TM gap above band 4 of a rectangular photonic crystal of round rods, with plane group p2gg

Light in the plane of an infinite crystal obeys −∇²E = (2πν)² εE, for the field perpendicular to the plane, where ν is 1 over the vacuum wavelength. The cell is spanned by perpendicular vectors of lengths 1 and 1.5. With centres in fractional coordinates, ε = 12 in discs of radius 0.11 centred at (0.2, 0.3), (0.3, 0.8), (0.7, 0.2) and (0.8, 0.7); and ε = 2 elsewhere. Bound max ν₄(k) and min ν₅(k) over the Brillouin zone.

Bounds, including that on |k|, are rounded outwards (lower ones down, upper ones up). So are the percentages that bound gap/midgap, which come from the printed bounds on ν.

Wave vectors are listed in the reciprocal basis, so exp(2πi G·r) is periodic for integers G = (h, j), and |G|² = h² + (4/9)j². The discs fill f = 4×π×0.11²/1.5 ≈ 0.1014 of the cell. So ε has mean 3.014 and Fourier coefficients 10 × f F S, where F = 2J₁(x)/x at x = 2π|G| × radius, and S is the mean of exp(−2πi G·r) over the centres. These are the first few, with each entry calculated from unrounded values:

G | G² | x | F | S | coefficient
(0, 1) | 4/9 | 0.46 | 0.974 | 0 | 0
(1, 0) | 1 | 0.69 | 0.941 | 0 | 0
(1, 1) | 13/9 | 0.83 | 0.916 | −0.095 | −0.089
(0, 2) | 16/9 | 0.92 | 0.898 | −0.809 | −0.736
(1, 2) | 25/9 | 1.15 | 0.843 | 0.559 | 0.478
(2, 0) | 4 | 1.38 | 0.779 | −0.809 | −0.639
(0, 3) | 4 | 1.38 | 0.779 | 0 | 0

Write [g] for a function's matrix in the kept plane waves. Ritz's method, with [ε], gives upper bounds. By Cauchy–Schwarz, multiplication by a positive g is at least the operator that is [1/g]⁻¹ on those waves and 0 on the rest. Apply that to g = c − ε, with a constant c > 12. The omitted waves then decouple and see ε = c. So replacing [ε] by c − [1/g]⁻¹ gives lower bounds, so long as each omitted wave has |k + G|² ≥ cν².

Symmetry and time reversal leave 1/4 of the zone, a quadrilateral with corners Γ = (0, 0), Y = (0, 1/2), X = (1/2, 0) and S = (1/2, 1/2). There |k| ≤ 0.60093, so c = (least omitted |G| − 0.60093)²/0.67², rounded down, serves up to ν = 0.67. Where a coarse search puts the edges:

waves | next G² | c | ν₄ at (0, 3/8) | ν₅ at (1/4, 0) | time
15 | 4 | 4.36 | ≤ 0.485, no lower bound | ≤ 0.535, no lower bound | 4 ms
47 | 97/9 | 16 | [0.425, 0.466] | [0.493, 0.526] | 10 ms
133 | 256/9 | 49.8 | [0.4564, 0.4607] | [0.5200, 0.5223] | 41 ms
349 | 676/9 | 144 | [0.45956, 0.46040] | [0.52159, 0.52206] | 0.3 s

With 349 waves, the symmetry points and corners have:

k | vacuum ν² | ν₄ | ν₅
Γ | 0, 4/9 (×2), 1 (×2) | [0.456, 0.458] | [0.532, 0.534]
Y | 1/9 (×2), 1 (×2), 10/9 (×4) | [0.459, 0.461] | [0.603, 0.604]
X | 1/4 (×2), 25/36 (×4) | [0.396, 0.397] | [0.565, 0.566]
S | 13/36 (×4), 5/4 (×4) | [0.333, 0.334] | [0.626, 0.628]

The quadratic form is convex in k. So on a triangle, the top Ritz value in the centre's four lowest states is greatest at a corner, and bounds ν₄ from above. Five triangles give ν₄ ≤ 0.4921, as the worst cell keeps the better bound that the same test gave on a larger cell, from which it was cut:

corners | its ν there | bound kept from a larger cell
Γ, Y, (1/4, 1/4) | 0.4678, 0.4817, 0.4496 | –
Γ, (1/4, 0), (1/4, 1/4) | 0.4835, 0.4305, 0.4564 | –
(1/4, 0), X, (1/4, 1/4) | 0.4353, 0.4195, 0.4388 | –
(1/4, 1/4), Y, S | 0.4399, 0.5091, 0.3693 | 0.4921 on Γ, Y, S
(1/4, 1/4), X, S | 0.4462, 0.4278, 0.3541 | –

For ν₅, take the lower-bound form, replace it by its tangent in k at the centre, and add a large penalty, of rank four, on its own four lowest states there. The least eigenvalue is then at most ν₅², and concave in k, so it's least at a corner. Five triangles give ν₅ ≥ 0.5024:

corners | its ν there
Γ, Y, (1/4, 1/4) | 0.5024, 0.5802, 0.5290
Γ, (1/4, 0), (1/4, 1/4) | 0.5178, 0.5146, 0.5221
(1/4, 0), X, (1/4, 1/4) | 0.5102, 0.5378, 0.5297
(1/4, 1/4), Y, S | 0.5375, 0.5785, 0.5913
(1/4, 1/4), X, S | 0.5293, 0.5300, 0.6069

Now bisect the worst cell repeatedly, each half keeping its parent's bound if that is better.

triangles | max ν₄ ≤ | min ν₅ ≥ | gap/midgap ≥ | time
2 + 2 | 0.5195 | 0.4403 | not proved | 0.2 s
5 + 5 | 0.4921 | 0.5024 | 2.0% | 0.6 s
20 + 20 | 0.4640 | 0.5194 | 11.2% | 2.6 s
80 + 80 | 0.4607 | 0.5215 | 12.3% | 11 s

So 0.4607 < ν < 0.5215 has no TM mode. Conversely ν₄ ≥ 0.4598 at (0, 7/16) and ν₅ ≤ 0.52206 at (1/4, 0), which encloses both edges and limits the ratio to 12.7%. Before rounding, the cutoff's uncertainty in those two levels makes up nearly all of the enclosures' combined width. Those two Ritz states hold 81% and 25% of their electric energy where ε = 12.

TE modes fill this gap: band 3 runs from below 0.398 at S to above 0.639 at Y.

With 147 waves and other sizes:

radius | max ν₄ | min ν₅
0.095 | [0.486, 0.494] | [0.533, 0.537]
0.105 | [0.464, 0.472] | [0.524, 0.528]
0.115 | [0.445, 0.452] | [0.514, 0.518]
0.125 | [0.428, 0.435] | [0.503, 0.507]

Raising ε anywhere lowers every frequency, so 0.494 < ν < 0.503 stays free of TM modes even if each radius errs independently by up to 0.015.